A particle in a convex hexagon

The vertices are A(0, 0), B(3, 0), C(7, 4), D(6, 6), E(2, 5) and F(0, 4). Bound the lowest eigenvalue λ of the continuum −∇² with hard walls.

Bounds are rounded outwards (lower ones down, upper ones up), and mean energies are rounded up. Gaps and errors come from the printed bounds.

Each side has a linear function d that vanishes on it, and a point's distance from it is d/|∇d|.

side | function | length | value at (3, 3) | length/distance
AB | d₁ = y | 3 | 3 | 1
BC | d₂ = y + 3 − x | 4√2 | 3 | 8/3
CD | d₃ = 18 − 2x − y | √5 | 9 | 5/9
DE | d₄ = x + 18 − 4y | √17 | 9 | 17/9
EF | d₅ = x + 8 − 2y | √5 | 5 | 1
FA | d₆ = x | 4 | 3 | 4/3

The area is S = 28, the perimeter P = 21.252, and the last column adds up to Q = 8.4444. As 2d₂ + d₅ + d₆ = 14, the inradius is R ≤ 14/(2√2 + √5 + 1) ≤ 2.309. With j = 2.4048255… the first zero of J₀, the classical inequalities for convex regions give:

name | inequality | bound
Hersch | λ ≥ (π/2R)² | 0.4627
Makai | λ ≥ (πP/4S)² | 0.3553
Faber–Krahn | λ ≥ πj²/S | 0.6488
Pólya–Szegő | λ ≤ j²Q/2S | 0.8721
Pólya | λ ≤ (πP/2S)² | 1.422

Next, |∇ψ|² = (5/6)(∂yψ)² + (1/10)(2∂xψ − ∂yψ)² + (1/15)(3∂xψ + ∂yψ)². The longest chords in these directions are (21/4)×(0, 1) (between B and (3, 21/4)), (7/3)×(2, −1) (between F and (14/3, 5/3)) and (7/3)×(3, 1) (between C and (0, 5/3)). On a chord t×v, the squared derivative along v costs at least π²/t², so λ ≥ π²(40/1323 + 9/490 + 3/245) ≥ 0.6005.

Barta's bound is the infimum of −∇²φ/φ for a positive φ. With φ = d₁^0.4 d₂^0.7 d₃^0.8 d₄^0.8 d₅^0.1 d₆^0.9 that ratio is

0.24/d₁² + 0.42/d₂² + 0.8/d₃² + 2.72/d₄² + 0.45/d₅² + 0.09/d₆² − 0.56/(d₁d₂) + 0.64/(d₁d₃) + 2.56/(d₁d₄) + 0.16/(d₁d₅) − 1.12/(d₂d₃) + 5.6/(d₂d₄) + 0.42/(d₂d₅) + 1.26/(d₂d₆) − 2.56/(d₃d₄) + 2.88/(d₃d₆) − 1.44/(d₄d₅) − 1.44/(d₄d₆) − 0.18/(d₅d₆).

Exact Bernstein coefficients on 16 triangles show it to be at least 0.512. At (2.5, 3.1), where d = (3.1, 3.6, 9.9, 8.1, 4.3, 2.5), it is 0.5134. This bound is below Faber–Krahn's.

Crouzeix–Raviart elements prove λ₂ ≥ 1.46, so Temple's bound is mean − variance/(1.46 − mean). The trial states are d₁d₂d₃d₄d₅d₆ times a polynomial. The mean energy and variance below belong to the polynomial that is best for Temple, and Rayleigh's upper bound has its own.

degree | terms | mean | variance | Temple | Rayleigh | gap/Rayleigh | time
0 | 1 | 0.8734 | 0.3209 | 0.3263 | 0.8734 | 63% | 5 ms
1 | 3 | 0.8564 | 0.3077 | 0.3466 | 0.8355 | 59% | 8 ms
2 | 6 | 0.8405 | 0.28622 | 0.3784 | 0.8018 | 53% | 8 ms
4 | 15 | 0.8461 | 0.23854 | 0.4575 | 0.7873 | 42% | 20 ms
6 | 28 | 0.8368 | 0.20326 | 0.5106 | 0.7829 | 35% | 20 ms
8 | 45 | 0.82985 | 0.17554 | 0.5512 | 0.7813 | 29% | 40 ms

Lehmann–Goerisch with 696 quintic finite-element functions gives 0.7796240 ≤ λ ≤ 0.7796249. Measured from the latter, Temple's error at degree 8 is about 140 times Rayleigh's. At E, with 167.5°, ψ grows as r^1.07, but these polynomials as r².